A one-dimensional cluster A₃BC with contact forces

The real line holds three bosons A of mass 2, one particle B of mass 1 and a fixed centre C. H = Σpᵢ²/2mᵢ + Σgᵢⱼδ(xᵢ − xⱼ) over ten pairs (ħ = 1), where g(AA) = 1, g(AB) = −2, g(AC) = −1 and g(BC) = −1. Is A₃BC stable, and where is the bottom E of its spectrum?

Decimal bounds, including those on the margin of stability, are rounded outwards (lower ones down, upper ones up). Percentages come from the printed bounds.

A pair of reduced mass μ has the cusp exp(−κ|x|), with κ = −μg: κ(AA) = −1 × 1 = −1, κ(AB) = 2 × 2/3 = 4/3, κ(AC) = 1 × 2 = 2 and κ(BC) = 1 × 1 = 1. So AB is bound at −½ × 4/3 × 2 = −4/3, AC is bound at −½ × 2 × 1 = −1 and BC is bound at −½ × 1 × 1 = −1/2.

Share each particle's kinetic energy equally among its attractive pairs (two for A, four for B), which then have reduced masses μ(AB) = 2, μ(AC) = 4 and μ(BC) = 4. Dropping the AA repulsion leaves E ≥ −Σμg²/2 = −20.

Barta: E is at least the least Hψ/ψ of any positive ψ. The product ψ of the ten cusps cancels every δ, and decays in each gap at the rate a = Σκ of the pairs spanning it. With vᵢ = −∂ᵢ ln ψ/mᵢ, the ten orderings up to reflection have
ordering | a | v | Hψ/ψ = −Σ½mv² | probability, rounded to sum to 1
AAABC | 4/3, 14/3, 10, 7 | −2/3, −5/3, −8/3, 3, 0 | −89/6 | 0.0172
AAACB | 4/3, 14/3, 10, 5 | −2/3, −5/3, −8/3, 0, 5 | −137/6 | 0.0240
AABAC | 4/3, 14/3, 13/3, 7 | −2/3, −5/3, 1/3, −4/3, 0 | −91/18 | 0.0396
AABCA | 4/3, 14/3, 13/3, 4/3 | −2/3, −5/3, 1/3, 0, 2/3 | −67/18 | 0.2081
AACAB | 4/3, 14/3, 11/3, 5 | −2/3, −5/3, 0, −2/3, 5 | −97/6 | 0.0656
AACBA | 4/3, 14/3, 11/3, 4/3 | −2/3, −5/3, 0, 7/3, 2/3 | −115/18 | 0.2460
ABAAC | 4/3, 11/3, 13/3, 7 | −2/3, −7/3, −1/3, −4/3, 0 | −91/18 | 0.0505
ABACA | 4/3, 11/3, 13/3, 4/3 | −2/3, −7/3, −1/3, 0, 2/3 | −67/18 | 0.2649
ACAAB | 4/3, 13/3, 11/3, 5 | −2/3, 0, 1/3, −2/3, 5 | −27/2 | 0.0706
BAAAC | 5, 11/3, 13/3, 7 | −5, 2/3, −1/3, −4/3, 0 | −89/6 | 0.0135
The least value, in AAACB, proves E ≥ −137/6 ≥ −22.8334. The probabilities go as 1/Πa, and averaging with their unrounded values gives E ≤ −6.8052.

The v need not be a gradient. Squaring ∂ᵢ + mᵢvᵢ proves E ≥ −max Σ½mv² whenever the separation speeds of two neighbours, before and after their exchange, add up to at least −2g: −2 for AA, 4 for AB, 2 for AC and 2 for BC. The centre C keeps v = 0. The optimum rounds to this, with v reversed and negated in mirror images.
ordering | v | Σ½mv²
AAABC | −0.47, −1.47, −2.47, 0.77, 0 | 8.77915
AAACB | 0, −0.99, −1.99, 0, 2.77 | 8.77665
AABAC | −1.4, −2.4, −1.28, −0.52, 0 | 8.8096
AABCA | −1.24, −2.24, −0.44, 0, 1.48 | 8.8424
AACAB | −0.38, −1.38, 0, 0.01, 3.68 | 8.8201
AACBA | −0.82, −1.82, 0, 1.56, 1.89 | 8.7737
ABAAC | −2.17, −2.64, 0.24, −0.76, 0 | 8.8289
ABACA | −2.1, −2.38, −0.18, 0, 1.24 | 8.8122
ACAAB | −0.81, 0, 0.62, −0.38, 3.9 | 8.7899
BAAAC | −3.66, 0.81, −0.19, −1.19, 0 | 8.8061
In AACAB, for instance, AA has 2 × (−1) = −2, AC has 1.38 + 0.62 = 2 with ACAAB, CA has 0.01 + 1.99 = 2 with AAACB and AB has 3.67 + 0.33 = 4 with AACBA. Hence E ≥ −8.8424.

For an upper bound, let the rate in a gap depend freely on the two groups that it separates: a = 2.4 for A–A₂BC, 4 for B–A₃C, 7.7 for C–A₃B, 5.5 for A₂–ABC, 4.4 for AB–A₂C, 5.6 for AC–A₂B and 9.4 for BC–A₃.
ordering | probability | v | Σ½mv² | contacts Σga
AAABC | 0.0285 | −1.2, −1.55, −1.95, 1.7, 0 | 9.090 | 2.4 + 5.5 − 18.8 − 7.7 = −18.6
AAACB | 0.0549 | −1.2, −1.55, −1.95, 0, 4 | 15.65 | 2.4 + 5.5 − 9.4 − 4 = −5.5
AABAC | 0.0478 | −1.2, −1.55, −0.1, −1.05, 0 | 4.950 | 2.4 − 11 − 11.2 − 7.7 = −27.5
AABCA | 0.1535 | −1.2, −1.55, −0.1, 0, 1.2 | 5.288 | 2.4 − 11 − 5.6 − 2.4 = −16.6
AACAB | 0.1172 | −1.2, −1.55, 0, 0.2, 4 | 11.88 | 2.4 − 5.5 − 4.4 − 8 = −15.5
AACBA | 0.1954 | −1.2, −1.55, 0, 2, 1.2 | 7.283 | 2.4 − 5.5 − 4.4 − 4.8 = −12.3
ABAAC | 0.0598 | −1.2, −2, −0.6, −1.05, 0 | 4.903 | −4.8 − 8.8 + 5.6 − 7.7 = −15.7
ABACA | 0.1919 | −1.2, −2, −0.6, 0, 1.2 | 5.240 | −4.8 − 8.8 − 5.6 − 2.4 = −21.6
ACAAB | 0.1151 | −1.2, 0, 0.6, 0.2, 4 | 9.840 | −2.4 − 5.6 + 4.4 − 8 = −11.6
BAAAC | 0.0359 | −4, −0.2, −0.6, −1.05, 0 | 9.503 | −8 + 4.4 + 5.6 − 7.7 = −5.7
The unrounded entries give E ≤ −7.7851, and sums of 3, 8 and 24 such functions, with identical particles told apart and then symmetrized, give −7.9644, −8.0252 and −8.0545 (2.9 s).

Against E ≤ −8.0545, relative gaps are 148% for shared kinetic energy, 183% for Barta and 9.3% for the unrounded v, whose bound is −8.8029 (20 ms). Dropping the AA repulsion lowers that to −12.309. Uncertified, the optimum's multipliers (and the trial state) give probability 0.169 (0.190) to AACBA, 0.129 (0.177) to ABACA and 0.122 (0.145) to AABCA, the trial state's three likeliest orderings, while ⟨δ⟩ is 0.70 (0.97) for AA, 1.87 (1.70) for AB, 2.03 (2.20) for AC and 2.40 (2.22) for BC.

The same bound on the fragments gives thresholds of at least −6.6869 for A + A₂BC, at least −3.8954 for A₂ + ABC, at least −3.7936 for C + A₃B, at least −3.6894 for AC + A₂B, at least −2.7223 for AB + A₂C, at least −1.5836 for B + A₃C and −1/2 for BC + A₃. So A₃BC is stable, by at least 1.3676, or about 17% of |E|.